Weighted cluster bounds for the Kondo–Hubbard model on the square lattice at n = 7/8

Spin-½ electrons move on an infinite two-dimensional lattice. Each site i also has a localized spin ½, labelled i′. The bond vectors, in the lattice basis, are (1,0), (0,1). Each site has four bonds.

  H = −Σ_bonds t T_ij + Σ_sites [U d_i + J_K S_i·S_i′],

with T_ij = Σ_σ (c†_iσ c_jσ + h.c.), n_i = n_i↑ + n_i↓, d_i = n_i↑ n_i↓ and S_i the spin at i. Here t = 1, U = 3 and J_K = −4. There are n = 7/8 electrons per site, and e is the ground-state energy per site. How well do clusters of 2 to 6 sites, and stars, bound e from below?

Bounds are rounded outwards (lower ones down, upper ones up), and levels are rounded down unless marked “about”. Unless stated otherwise, gaps and percentages come from the printed numbers.

Single bonds. Sharing each site's terms equally among its bonds writes H as a sum of two-site operators h.
  2 per cell: h = −T_12 − (S_1·S_1′ + S_2·S_2′) + 0.75(d_1 + d_2). With N = 0 to 4 electrons the lowest levels are 0, −1.25, −1.8214, −0.5 and 1.5.
A bond holds N = 7/4 on average, and the cheapest mixture has N = 1 and 2, with weights 1/4 and 3/4, so e ≥ 2 × [1/4 × (−1.25) + 3/4 × (−1.8214)] = −3.3571.

Stars. Give each site its own terms, with μ = 0.5, and half of each of its bonds. Its neighbours then enter through a single orbital 2, with hopping ½√(Σt²).
  Σt² = 4 × 1², so h = −T_12 − 4 S_1·S_1′ + 3 d_1 − 0.5 n_1, with lowest levels 0, −2, −2.4966, 0.25 − 0.25√65 ≥ −1.7656 and 2 for N = 0 to 4.
So e ≥ −2.4966 + 0.5 × 0.875 = −2.0591.

Upper bounds come from trial states. Uncorrelated sites, filled at random so as to minimize just the on-site terms, have energy −0.875. A Fermi sea among frozen local spins (hardly any net spin) gives e ≤ −1.5919. Separate strips holding 3/4 of the bonds, in matrix-product states of bond dimension 50, give e ≤ −1.5195. A gap is the distance from a lower bound to −1.5919, relative to the energy −0.875 + 1.5919 = 0.7169 gained over the uncorrelated sites.

Anderson's clusters. Averaging a ground state over the lattice's symmetries keeps its energy and gives equivalent terms equal means. So if a cluster operator h has the same total coefficient, for each type of term, as one cell of H − μ Σ n_i, then e − 0.875μ = ⟨h⟩, which is at least the lowest level λ of h over all sectors of particle number and Sᶻ. Each bound has its own best μ, and a cluster's means refer to a mixture of the lowest states of h with the right density. The table gives the lower bound on e when each total is shared equally, and when the shares are optimized. Sites are named by position, so 10 is the site at (1,0).
row | sites | shape | bonds | largest sector | equal weights | optimized | gap | seconds
(a) | 00 01 10 | path | 2 | 56 | −2.7941 | −2.7137 | 156% | 0.1
(b) | 00 01 10 11 | 4-ring | 4 | 346 | −2.1907 | −2.1907 | 84% | 0.1
(c) | 00 01 02 11 | star | 3 | 346 | −2.4781 | −2.2974 | 98% | 0.3
(d) | 00 01 02 10 11 | 4-ring, one dangling site | 5 | 2252 | −2.2194 | −2.1361 | 76% | 2
(e) | 01 10 11 12 21 | star | 4 | 2252 | −2.3007 | −2.0561 | 65% | 2
(f) | 00 01 02 10 11 12 | two 4-rings | 7 | 15184 | −2.0891 | −2.0394 | 62% | 61
(g) | 01 02 10 11 12 21 | 4-ring, two dangling sites | 6 | 15184 | −2.1934 | −2.0280 | 61% | 61
With equal weights (d), (e) and (g) each lose to some smaller cluster. Optimized, (e) with 5 sites beats every equal-weight row. At equal size, optimized (e) beats (d) and (g) beats (f) despite having fewer bonds.

Number the sites as listed, from 1. Row (a) has bonds 12 13. Its optimized weights, at μ = 0.14, round to
  h = −2(T_12 + T_13)/2 − 2.82 S_1·S_1′ − 1.18(S_2·S_2′ + S_3·S_3′)/2 + 2.4 d_1 + 0.6(d_2 + d_3)/2 − 0.29 n_1 + 0.15(n_2 + n_3)/2.
With 0, 1, 2, … electrons the lowest levels are about 0.00, −2.02, −2.838, −2.835, −2.36, −0.77, 2.72. The proved minimum gives e ≥ −2.8376 + 0.14 × 0.875 = −2.7151. A separate certificate, not shown, has less rounded coefficients, and its own minimum over all particle numbers gives −2.7137.

Row (c) has bonds 12 23 24. Its optimized weights, at μ = 0.41, round to
  h = −2(T_12 + T_23 + T_24)/3 − 0.68(S_1·S_1′ + S_3·S_3′ + S_4·S_4′)/3 − 3.32 S_2·S_2′ + 0.2(d_1 + d_3 + d_4)/3 + 2.8 d_2 + 0.13(n_1 + n_3 + n_4)/3 − 0.54 n_2.
The levels are about 0.00, −2.03, −2.653, −2.655, −2.657, −2.50, −2.34, −1.31, 2.18. The proved minimum gives e ≥ −2.6569 + 0.41 × 0.875 ≥ −2.2982. A separate certificate with less rounded coefficients gives −2.2974.

Row (d) has bonds 12 14 23 25 45. Its optimized weights, at μ = −0.1, round to
  h = −1.05(T_12 + T_25)/2 − 0.68(T_14 + T_45)/2 − 0.27 T_23 − 1.34(S_1·S_1′ + S_5·S_5′)/2 − 1.88 S_2·S_2′ − 0.11 S_3·S_3′ − 0.67 S_4·S_4′ + 1.12(d_1 + d_5)/2 + 1.18 d_2 + 0.28 d_3 + 0.42 d_4 + 0.07(n_1 + n_5)/2 − 0.04 n_2 − 0.02 n_3 + 0.09 n_4.
The levels are about 0.00, −1.21, −1.90, −2.040, −2.049, −2.050, −1.71, −1.05, −0.30, 1.09, 3.20. The proved minimum gives e ≥ −2.0496 − 0.1 × 0.875 = −2.1371. A separate certificate with less rounded coefficients gives −2.1361.

Row (e) has bonds 13 23 34 35. In its certificate, at μ = 0.47, h is the sum over rows of the coefficient times the average of the operators.
operators | equal share | mean at equal shares (uncertified) | optimized coefficient, rounded
S_i·S_i′, total −4:
  S_1·S_1′, S_2·S_2′, S_4·S_4′, S_5·S_5′ | 4/5 | 0.19 | −0.47
  S_3·S_3′ | 1/5 | 0.08 | −3.53
d_i, total 3:
  d_1, d_2, d_4, d_5 | 4/5 | 0.04 | 0.1
  d_3 | 1/5 | 0.17 | 2.9
n_i, total −0.47:
  n_1, n_2, n_4, n_5 | 4/5 | 0.87 | 0.1
  n_3 | 1/5 | 0.91 | −0.57
The terms that leave no choice add −2(T_13 + T_23 + T_34 + T_35)/4.
The levels are about 0.00, −1.96, −2.465, −2.466, −2.467, −2.468, −2.39, −2.31, −2.24, −1.44, 2.06. The proved minimum gives e ≥ −2.4680 + 0.47 × 0.875 ≥ −2.0568. A separate certificate with less rounded coefficients gives −2.0561. Equal weights let ⟨d_3⟩ exceed ⟨d_1⟩ by 0.13, and the optimum brings both to about 0.07.

Reweighting (e) gains 0.2446, or 35% of its gap at equal weights. By the unrounded bounds of separate runs, reweighting only S_i·S_i′ gives 63% of that gain, only d_i gives 34% and only n_i gives 1%. Reweighting all but S_i·S_i′ gives 78%, all but d_i gives 72% and all but n_i gives 94%.

The gap 0.4642 of (e) splits among the terms of H by the difference of their uncertified means:
term | coefficient per site | mean in the bound | in the best trial state | part of the gap
T_ij | −2 | 0.7896 | 0.5458 | 0.488
S_i·S_i′ | −4 | 0.1719 | 0.1759 | −0.016
d_i | 3 | 0.0703 | 0.0677 | −0.008

Result: −2.0280 ≤ e ≤ −1.5919, a gap of 61%. The lower bound comes from row (g), by a separate certificate that is not shown.